A Peierls distortion of the extended Hubbard model on the sawtooth chain at n = 1

Spin-½ electrons move on an infinite one-dimensional lattice with sites A and B in each cell. Each cell's bonds, with the far end's cell offset in brackets, are of two types:
  α (base): A–A(1), with t = 1
  β (teeth): A–B, B–A(1), with t = 1.5
Coordination numbers are 4 for A, and 2 for B.

  H = Σ_bonds [−t T_ij + V q_i q_j] + Σ_sites (U/2) q_i²,

with T_ij = Σ_σ (c†_iσ c_jσ + h.c.) and q_i = n_i − 1. Here V = 3 and U = 8. There is n = 1 electron per site, and e is the ground-state energy per site. A static distortion multiplies t by 1 + u on A–B, and by 1 − u on B–A(1), at an elastic cost Ku² per site, with |u| ≤ 1. For which K does the minimum of Φ = e(u) + Ku² provably lie at u ≠ 0, and where?

Bounds on e, Φ and |u| are rounded outwards (lower ones down, upper ones up), and the limits on K down. Gaps come from the printed numbers.

Lower bounds come from Anderson's argument. In a symmetry-averaged state equivalent terms have equal means, so one cell of H − μ Σ q_i has the same mean as any cluster operator h with the same total coefficient for each type of term. That mean is at least the lowest level of h over all particle numbers. At u ≠ 0 only the symmetries that keep the distortion count, so some types split. The coefficients are optimized on the sites A0 B0 A1 B1, and then on A0 B0 A1 B1 A2 B2 A3, there with T_ij and S_i·S_j allowed on further pairs (S_i the spin at i), in 3 s a point. Sites are named by position, so B1 is site B of cell 1. Upper bounds are from matrix-product states of bond dimension up to 56. The gap between the two is given relative to the energy 1.0087 that the undistorted trial state gains over uncorrelated sites, filled at random so as to minimize just the on-site terms. These have energy 0.

At u = 0, with sites numbered from 1 as listed, the coefficients on four sites, at μ = 0.41, round to
  h = −T_13 − 1.15 T_12 − 1.37 T_23 − 0.48 T_34 + 0.8 q_1² + 3.2 q_3² + 3.66 q_2² + 0.34 q_4² + 3 q_1 q_3 + 1.4 q_1 q_2 + 3.42 q_2 q_3 + 1.18 q_3 q_4 − 0.28 q_1 − 0.13 q_3 − 0.57 q_2 + 0.16 q_4.
With 0, 1, 2, … electrons the lowest levels are about 17.82, 5.84, −1.57, −2.501, −2.500, −2.491, −1.16, 4.88, 16.18. The proved minimum gives e ≥ −2.5010/2 = −1.2505. A separate certificate, not shown, has less rounded coefficients, and its own minimum over all particle numbers gives −1.2495.

At u = 0.5, the coefficients on four sites, at μ = 0.48, round to
  h = −T_13 − 1.75 T_12 − 0.5 T_34 − 0.75 T_23 + 1.42 q_1² + 2.58 q_3² + 3.76 q_2² + 0.24 q_4² + 3 q_1 q_3 + 1.28 q_1 q_2 + 1.72 q_3 q_4 + 3 q_2 q_3 − 0.77 q_1 + 0.29 q_3 − 0.92 q_2 + 0.44 q_4.
The levels are about 17.96, 6.85, −0.76, −3.119, −3.119, −3.117, −0.77, 5.19, 16.04. The proved minimum gives e ≥ −3.1186/2 = −1.5593.

The table's other lower bounds, including all those on 7 sites, come from separate certificates that are not shown. Unless stated otherwise, what follows uses the better lower bound in each row.
u | lower bound, 4 sites | lower bound, 7 sites | upper bound | gap
0 | −1.2495 | −1.0612 | −1.0087 | 5.2%
0.1 | −1.2536 | −1.0885 | – | –
0.2 | −1.2886 | −1.1539 | −1.1452 | 0.86%
0.3 | −1.3645 | −1.2389 | −1.2343 | 0.46%
0.4 | −1.4569 | −1.3359 | −1.3328 | 0.31%
0.5 | −1.5593 | −1.4416 | −1.4393 | 0.23%
0.6 | −1.6698 | −1.5544 | −1.5527 | 0.17%
0.8 | −1.9079 | −1.7984 | −1.7973 | 0.11%
1 | −2.1622 | −2.0624 | – | –

The lattice distorts if some trial state has Φ below the lower bound at u = 0:
  u = 0.2: (−1.0612 + 1.1452)/0.2² proves it for K < 2.100
  u = 0.3: (−1.0612 + 1.2343)/0.3² proves it for K < 1.923
  u = 0.4: (−1.0612 + 1.3328)/0.4² proves it for K < 1.697
  u = 0.5: (−1.0612 + 1.4393)/0.5² proves it for K < 1.512
  u = 0.6: (−1.0612 + 1.5527)/0.6² proves it for K < 1.365
  u = 0.8: (−1.0612 + 1.7973)/0.8² proves it for K < 1.150
So u ≠ 0 for every K < 2.100. The bound from four sites would reach K < 0.855. If the trial energy at u = 0 were exact, the limit would be 3.412.

A symmetry reverses u, and e is concave in u since H is linear in it. So between grid points e lies above the chords of the lower bounds. At K = 1.7 the best trial state has Φ ≤ −1.2343 + 1.7 × 0.3² ≤ −1.0813.
range of u | slope of the chord | Φ is at least | verdict
0 to 0.1 | −0.273 | −1.0722 | excluded
0.1 to 0.2 | −0.654 | −1.0860 | possible
0.2 to 0.3 | −0.85 | −1.0902 | possible
0.3 to 0.4 | −0.97 | −1.0859 | possible
0.4 to 0.5 | −1.057 | −1.0639 | excluded
0.5 to 0.6 | −1.128 | −1.0166 | excluded
0.6 to 0.8 | −1.22 | −0.9424 | excluded
0.8 to 1 | −1.32 | −0.7104 | excluded
Solving for the crossings, and rounding outwards, leaves 0.13 ≤ |u| ≤ 0.34.

At K = 1.2, u = 0.4 gives Φ ≤ −1.1408, which leaves 0.35 ≤ |u| ≤ 0.51. At K = 3, u = 0.2 gives Φ ≤ −1.0252, which leaves |u| ≤ 0.23. At K = 10, u = 0 gives Φ ≤ −1.0087, which leaves |u| ≤ 0.09.